Temple and Schur bounds for Fe₄ as a three-armed star

All 4 sites are Fe³⁺ (s = 5/2). H = Σ J Sᵢ·Sⱼ over 3 bonds (model values, cm⁻¹):
J = 35 on 1–4
J = 30 on 1–2
J = 20 on 1–3
Bound E(S), the lowest energy of total spin S, and find the ground state's spin.

Bounds are rounded outwards (lower ones down, upper ones up), and the squared elements w and the terms of Schur's sum are rounded up. Errors and differences come from the printed numbers.

With S(…) summing spins, H is H₀ = 30 S₁·S(2,3,4) plus V = −10 S₁·S₃ + 5 S₁·S₄. If S(2,4) and S(2,3,4) have spins a and b, H₀ has Kambe's levels ε = −15 b(b+1) + 15 S(S+1) − 131.25. Piece by piece,
  −10 S₁·S₃ ≥ −10×(5/2)×(5/2) = −62.5
  5 S₁·S₄ ≥ −5×(5/2)×(5/2 + 1) = −43.75
So V ≥ −62.5 − 43.75 = −106.25.

By Weyl, a sector's nth level is at least its nth ε − 106.25; ρ is this bound for n = 2. Its first Kambe state has ⟨H⟩ = η ≥ E, where each bond of V adds J × projection factors × the dot product of the groups it joins. V's squared elements w to other states follow from 6j symbols, and only nonzero ones are listed. Temple gives E ≥ η − Σw/(ρ − η) if η < ρ. The Schur complement gives E ≥ L if L < ρ and Σ w/(ε − 106.25 − L) ≤ η − L.

S = 5, 21 multiplets: (a, b) = (5, 15/2) at ε = −637.5, (4, 13/2) at −412.5, (5, 13/2) at −412.5, (3, 11/2) at −217.5, …
  η = −637.5 − 10×(1/3)×(−85/4) + 5×(1/3)×(−85/4) = −7225/12, between −602.084 and −602.083, and ρ = −518.75.
  To (4, 13/2) at −412.5: w = 5²×50/21 < 59.53
  To (5, 13/2) at −412.5: w = (−2×10 − 5)²×50/63 < 496.1
  Temple: E ≥ −602.084 − 555.63/83.333 ≥ −608.76.
  Schur: L = −608.29 works, as 59.53/89.54 + 496.1/89.54 ≤ 0.665 + 5.541 = 6.206 ≤ 6.206.

S = 4, 24 multiplets: (a, b) = (4, 13/2) at ε = −562.5, (5, 13/2) at −562.5, (3, 11/2) at −367.5, (4, 11/2) at −367.5, …
  η = −562.5 − 10×(5/13)×(−75/4) + 5×(4/13)×(−75/4) = −6750/13, between −519.231 and −519.23. The lowest ε is degenerate, so Weyl's E ≥ −668.75 stands.

S = 3, 24 multiplets: (a, b) = (3, 11/2) at ε = −487.5, (4, 11/2) at −487.5, (5, 11/2) at −487.5, (2, 9/2) at −322.5, …
  η = −487.5 − 10×(5/11)×(−65/4) + 5×(3/11)×(−65/4) = −19175/44, between −435.796 and −435.795. The lowest ε is degenerate, so Weyl's E ≥ −593.75 stands.

S = 6, 15 multiplets: (a, b) = (5, 15/2) at ε = −457.5, (4, 13/2) at −232.5, (5, 13/2) at −232.5, (3, 11/2) at −37.5, …
  η = −457.5 − 10×(1/3)×(−61/4) + 5×(1/3)×(−61/4) = −5185/12, between −432.084 and −432.083, and ρ = −338.75.
  To (4, 13/2) at −232.5: w = 5²×187/42 < 111.4
  To (5, 13/2) at −232.5: w = (−2×10 − 5)²×187/126 < 927.6
  Temple: E ≥ −432.084 − 1039/93.333 ≥ −443.22.
  Schur: L = −442.14 works, as 111.4/103.39 + 927.6/103.39 ≤ 1.078 + 8.972 = 10.05 ≤ 10.056.

Diagonalization certifies −604.7903 ≤ E(5) ≤ −604.7902. Errors from that upper end, relative to η − E ≈ −602.083 + 604.7902 = 2.7072, with Schur and Ritz keeping the lowest Kambe states exactly:
  Weyl: ≥ −743.75 (5133%)
  Temple: ≥ −608.76 (147%)
  1 state: ≥ −608.29 (129%), ≤ −602.083 (100%)
  3 states: ≥ −604.814 (0.88%), ≤ −604.730 (2.2%)
  6 states: ≥ −604.7905 (0.011%), ≤ −604.7893 (0.033%)
With the true second level, about −405.6, in place of ρ, Temple's formula would give −602.083 − 555.63/196.483 ≈ −604.91, an error of 4.4%.

For other spins Weyl gives E(2) ≥ −518.75 from (2, 9/2), E(1) ≥ −443.75 from (1, 7/2), E(0) ≥ −368.75 from (0, 5/2), and no less for the rest. That leaves S = 4 and 5 open. With every sector diagonalized, E(5) ≤ −604.7902 and any other spin has E ≥ −548.701, so 5 is lowest, by at least 56.0892 cm⁻¹.